The ground-state spin of Fe₇ as a sulfide-bridged trigonal prism with one end capped

Sites 1, 5, 6, 7 are Fe²⁺ (s = 2); sites 2, 3, 4 are Fe³⁺ (s = 5/2). H = Σ J Sᵢ·Sⱼ over 12 bonds (model values, cm⁻¹):
J = 300 on 2–3, 2–4, 3–4
J = 200 on 1–2, 1–3, 1–4
J = 100 on 2–5, 3–6, 4–7, 5–6, 5–7, 6–7
Without diagonalizing, which total spin from 1/2 to 31/2 has the least energy E(S)? M is the total Sᶻ.

Bounds are rounded outwards (lower ones down, upper ones up). Differences and the percentage come from the printed bounds.

Lieb–Mattis fails on the loop 1–2–3–1, with its 3 antiferromagnetic bonds. A best collinear state turns 3, 4, 5 down and frustrates 1–2, 3–4, 6–7, for an energy −11325 + 2×3275 = −4775 and |M| = 3/2.

S(A) sums the spins on the sites A, and a ⊗ b → c gives the sizes of two spins and of their sum. In a coupled state Sᵢ acts as gᵢS(A) (projection theorem), with g = 1 at first. Joining A to B adds the energy K times the product S(A)·S(B), where K = Σ J gᵢgⱼ over the bonds between them:
  Align S(1,7) to 4: g = 1/2.
  Align S(2,6) to 9/2: g = 4/9 for s = 2 and 5/9 for s = 5/2.
  S(2,6) with S₅, 9/2 ⊗ 2 → 5/2: product (8.75 − 24.75 − 6)/2 = −11, K = 100×(5/9) + 100×(4/9) = 100, energy −1100; g scales by (24.75 − 11)/8.75 = 11/7 and −4/7.
  S(2,5,6) with S₃, 5/2 ⊗ 5/2 → 1: product (2 − 8.75 − 8.75)/2 = −7.75, K = 300×(55/63) + 100×(44/63) = 20900/63, energy −161975/63; g scales by 1/2 and 1/2.
  S(2,3,5,6) with S₄, 1 ⊗ 5/2 → 3/2: product (3.75 − 2 − 8.75)/2 = −3.5, K = 300×(55/126) + 300×(1/2) = 5900/21, energy −2950/3; g scales by (2 − 3.5)/3.75 = −2/5 and 7/5.
  S(1,7) with S(2…6), 4 ⊗ 3/2 → 5/2: product (8.75 − 20 − 3.75)/2 = −7.5, K = 200×(−11/63)×(1/2) + 200×(−1/5)×(1/2) + 200×(1/2)×(7/5) + 100×(1/2)×(7/5) + 100×(4/35)×(1/2) + 100×(−44/315)×(1/2) = 10790/63, energy −26975/21.
So min E ≤ −1100 − 161975/63 − 2950/3 − 26975/21 = −53450/9, with S = 5/2. A matrix-product state certifies E(3/2) ≤ −6400.7. Any sector with a lower bound above that is out.

Split H − 450M into solvable pieces, whose minima add up to a lower bound. M′ is a piece's own M:
  100 S₂·S₅ − 150M′ is least at 5/2 ⊗ 2 → 1/2: 100×(−7) − 150×(1/2) = −775; likewise S₃·S₆ and S₄·S₇
  50 S(2,3,4)² is least at spin 1/2: 50×0.75 = 37.5
  50 S(5,6,7)² − 300M′ is least at spin 2: 50×6 − 300×2 = −300
  100 S(1,2,3,4)² − 300M′ is least at spin 1/2: 100×0.75 − 300×(1/2) = −75
Bonds in several pieces get their full J: 200 + 100 = 300 on 2–3 (and bonds equivalent by symmetry). The pieces' fields total 300 on 1; 300 + 150 = 450 on 2…7. The field missing on single spins costs at most 150×2 = 300. Subtract the squares' s(s+1) terms, 5437.5. The sum is −3×775 + 37.5 − 300 − 75 − 300 − 5437.5 = −8400, so at M = S, E(S) ≥ −8400 + 450S. That reaches −6400.7 at S ≈ 4.44, and excludes S ≥ 9/2.

A moment bound minimizes ⟨H⟩ requiring only ⟨O†O⟩ ≥ 0 for spin polynomials O of a given degree (at degree 3, scalars and vectors on connected sites), and that S² acts as S(S+1) in the moments used. Optimality adds two facts about a sector's lowest state: ⟨[H, Sᵢ·Sⱼ×Sₖ]⟩ = 0, and ⟨[O, [H, O]]⟩ ≥ 0 for O = Σ c Sᵢ·Sⱼ. Certified bounds on E(S) (costs are for S = 3/2), with a dash where one wasn't run:
S | multiplets | degree 1 (6 moments, <0.1 s) ≥ | degree 2 (56, <0.1 s) ≥ | + optimality (56, 0.2 s) ≥ | + degree 3 (286, 0.7 s) ≥ | trial ≤
1/2 | 674 | −7376.7 | −6528.7 | −6493.7 | −6406.1 | −6391.2
3/2 | 1250 | −7362.6 | −6529.5 | −6500.2 | −6417.5 | −6400.7
5/2 | 1650 | −7229.2 | −6396.3 | −6360.5 | −6282.7 | −6255.9
7/2 | 1835 | −6980.6 | −6117.0 | – | – | –
The spins not listed are already excluded.

Degree 1 removes none; degree 2 removes S = 5/2 and 7/2; optimality removes none; degree 3 removes none. E(3/2) is enclosed to 16.8 cm⁻¹ (0.26% of 6400.7). The bounds don't decide between S = 1/2 and 3/2. The trial energy for S = 1/2 is 9.5 cm⁻¹ above that for 3/2, and E(1/2) is enclosed to 14.9.

Uncertified mean ⟨Sᶻᵢ⟩ at M = S = 3/2 in the last relaxation (trial state in brackets): 1.67 (1.67) on {1}, −0.30 (−0.29) on {2,3,4}, 0.24 (0.23) on {5,6,7}. Over all sites they add up to M, apart from rounding.